TM gap above band 5 of a centred rectangular photonic crystal of round rods, with plane group c2mm

Light in the plane of an infinite crystal obeys −∇²E = (2πν)² εE, for the field perpendicular to the plane, where ν is 1 over the vacuum wavelength. The cell is spanned by perpendicular vectors of lengths 1 and 1.5, with the extra translation (1/2, 1/2). With centres in fractional coordinates, ε = 12 in a disc of radius 0.05 centred at (0, 1/2); ε = 12 in discs of radius 0.11 centred at (0.15, 0.15), (0.15, 0.85), (0.35, 0.35) and (0.35, 0.65); and ε = 1 elsewhere. Bound max ν₅(k) and min ν₆(k) over the Brillouin zone.

Bounds, including that on |k|, are rounded outwards (lower ones down, upper ones up). So are the percentages that bound gap/midgap, which come from the printed bounds on ν.

Wave vectors are listed in the reciprocal basis, so exp(2πi G·r) is periodic for integers G = (h, j) with h + j even, and |G|² = h² + (4/9)j². The discs fill f = 2×π×0.05²/1.5 ≈ 0.01047 and 8×π×0.11²/1.5 ≈ 0.2027 of the cell. So ε has mean 3.345 and Fourier coefficients 11 × Σ f F S, where F = 2J₁(x)/x at x = 2π|G| × radius, and S is the mean of exp(−2πi G·r) over the centres. These are the first few, with each entry calculated from unrounded values:

G | G² | x | F | S | coefficient
(1, 1) | 13/9 | 0.38, 0.83 | 0.982, 0.916 | −1, 0.345 | 0.593
(0, 2) | 16/9 | 0.42, 0.92 | 0.978, 0.898 | 1, −0.309 | −0.506
(2, 0) | 4 | 0.63, 1.38 | 0.951, 0.779 | 1, −0.309 | −0.428
(1, 3) | 5 | 0.70, 1.55 | 0.940, 0.730 | −1, −0.559 | −1.018
(2, 2) | 52/9 | 0.76, 1.66 | 0.930, 0.692 | 1, 0.095 | 0.255
(0, 4) | 64/9 | 0.84, 1.84 | 0.915, 0.631 | 1, −0.809 | −1.034
(3, 1) | 85/9 | 0.97, 2.12 | 0.888, 0.533 | −1, −0.559 | −0.766

Write [g] for a function's matrix in the kept plane waves. Ritz's method, with [ε], gives upper bounds. By Cauchy–Schwarz, multiplication by a positive g is at least the operator that is [1/g]⁻¹ on those waves and 0 on the rest. Apply that to g = c − ε, with a constant c > 12. The omitted waves then decouple and see ε = c. So replacing [ε] by c − [1/g]⁻¹ gives lower bounds, so long as each omitted wave has |k + G|² ≥ cν².

Symmetry and time reversal leave 1/4 of the zone, a quadrilateral with corners Γ = (0, 0), (0, 1), (13/18, 0) and (5/18, 1). There |k| ≤ 0.723, so c = (least omitted |G| − 0.723)²/0.97², rounded down, serves up to ν = 0.97. Where a coarse search puts the edges:

waves | next G² | c | ν₅ at (13/36, 0) | ν₆ at Γ | time
17 | 64/9 | 4.01 | ≤ 0.790, no lower bound | ≤ 0.930, no lower bound | 5 ms
43 | 20 | 14.9 | [0.627, 0.754] | [0.689, 0.871] | 13 ms
133 | 541/9 | 52.5 | [0.729, 0.740] | [0.821, 0.833] | 55 ms
347 | 149 | 140 | [0.7359, 0.7380] | [0.8285, 0.8310] | 0.5 s

With 347 waves, the symmetry points and corners have:

k | vacuum ν² | ν₅ | ν₆
Γ | 0, 13/9 (×4), 16/9 (×2) | [0.713, 0.717] | [0.828, 0.831]
(1/2, 1/2) | 13/36 (×2), 5/4 (×2), 85/36 (×2) | [0.728, 0.731] | [0.859, 0.862]
(0, 1) | 4/9 (×2), 1 (×2), 25/9 (×4) | [0.628, 0.631] | [0.900, 0.904]
(13/18, 0) | 0.52 (×3), 1.63, 2.30 (×2) | [0.679, 0.682] | [0.899, 0.903]

The quadratic form is convex in k. So on a triangle, the top Ritz value in the centre's five lowest states is greatest at a corner, and bounds ν₅ from above. Five triangles give ν₅ ≤ 0.7793:

corners | its ν there
Γ, (0, 1), (5/36, 1/2) | 0.7709, 0.6494, 0.6848
Γ, (13/36, 0), (1/2, 1/2) | 0.7532, 0.7487, 0.7602
Γ, (1/2, 1/2), (5/18, 1) | 0.7793, 0.7629, 0.6996
(5/36, 1/2), (0, 1), (5/18, 1) | 0.6903, 0.6366, 0.6871
(13/36, 0), (13/18, 0), (1/2, 1/2) | 0.7586, 0.7082, 0.7477

For ν₆, take the lower-bound form, replace it by its tangent in k at the centre, and add a large penalty, of rank five, on its own five lowest states there. The least eigenvalue is then at most ν₆², and concave in k, so it's least at a corner. Five triangles give ν₆ ≥ 0.7793:

corners | its ν there
Γ, (0, 1), (5/36, 1/2) | 0.7793, 0.8784, 0.8476
Γ, (1/2, 1/2), (5/36, 1/2) | 0.7927, 0.8350, 0.8426
Γ, (13/18, 0), (1/2, 1/2) | 0.7811, 0.8577, 0.8399
(5/36, 1/2), (0, 1), (5/18, 1) | 0.8371, 0.8936, 0.8931
(5/36, 1/2), (1/2, 1/2), (5/18, 1) | 0.8412, 0.8357, 0.8841

Now bisect the worst cell repeatedly, each half keeping its parent's bound if that is better.

triangles | max ν₅ ≤ | min ν₆ ≥ | gap/midgap ≥ | time
2 + 2 | 0.8252 | 0.7463 | not proved | 0.2 s
5 + 5 | 0.7793 | 0.7793 | not proved | 0.7 s
20 + 20 | 0.7459 | 0.8263 | 10.2% | 3.2 s
80 + 80 | 0.7380 | 0.8276 | 11.4% | 13 s

So 0.7380 < ν < 0.8276 has no TM mode. Conversely ν₅ ≥ 0.7359 at (13/36, 0) and ν₆ ≤ 0.8302 at (0, 1/8), which encloses both edges and limits the ratio to 12.1%. Before rounding, the cutoff's uncertainty in those two levels makes up 97% of the enclosures' combined width. Those two Ritz states hold 76% and 76% of their electric energy where ε = 12.

TE modes fill this gap: band 3 runs from below 0.606 at (13/18, 0) to above 0.859 at Γ.

With 149 waves and other sizes:

radius | max ν₅ | min ν₆
0.035, 0.095 | [0.816, 0.839] | [0.925, 0.948]
0.045, 0.105 | [0.752, 0.771] | [0.849, 0.869]
0.055, 0.115 | [0.696, 0.711] | [0.780, 0.799]
0.065, 0.125 | [0.648, 0.661] | [0.720, 0.736]

Raising ε anywhere lowers every frequency, so 0.771 < ν < 0.78 stays free of TM modes even if each radius errs independently by up to 0.005.